A wire with two sharp bends

A hard-walled strip of width 1 has mitred corners. Its centre line comes from infinity, turns 105° left at A, runs 2.5, turns 45° right at B, and goes on for ever. Bound the eigenvalues λₙ of −∇² below the continuum's edge π².

Bounds are rounded outwards (lower ones down, upper ones up). Gaps and binding energies come from the printed numbers.

Let the two leads start 1/4 beyond the first and last inner corners. Cut each lead off. A hard wall at the cut raises the levels. A Robin wall with the coefficient κ = √(t − ε), where t is that lead's threshold, can only lower any level that lies below the energy ε. With ε at the edge, finite elements (Lehmann–Goerisch from below, Ritz from above) bracket the count:

lead kept, in widths | Robin levels ≥ | hard levels ≤ | count | time
0 | 8.169, 9.972 | 9.505, 11.92 | 1 | 0.4 s
1/2 | 8.478, 9.940 | 8.867, 10.95 | 1 | 0.5 s
3/2 | 8.617, 9.911 | 8.663, 10.33 | 1 | 0.6 s

Putting ε at the level gives the lower bound below, and trial tails that decay at the rate κ give the upper one. Binding is the edge minus the upper bound.

n | κ | lower | upper | binding/edge | gap/binding
1 | 1.108 | 8.6390 | 8.6411 | 12.4% | 0.17%

So exactly one level lies below the edge. By the same method, a lone bend has its lowest level in [9.8208, 9.8210] at 45° and [8.6429, 8.6454] at 105°. So by the upper bounds λ₁ binds 1.00 times as strongly as the sharpest bend alone. The table gives the trial probabilities (uncertified).

n | AB | both ends
1 | 49.9% | 50.1%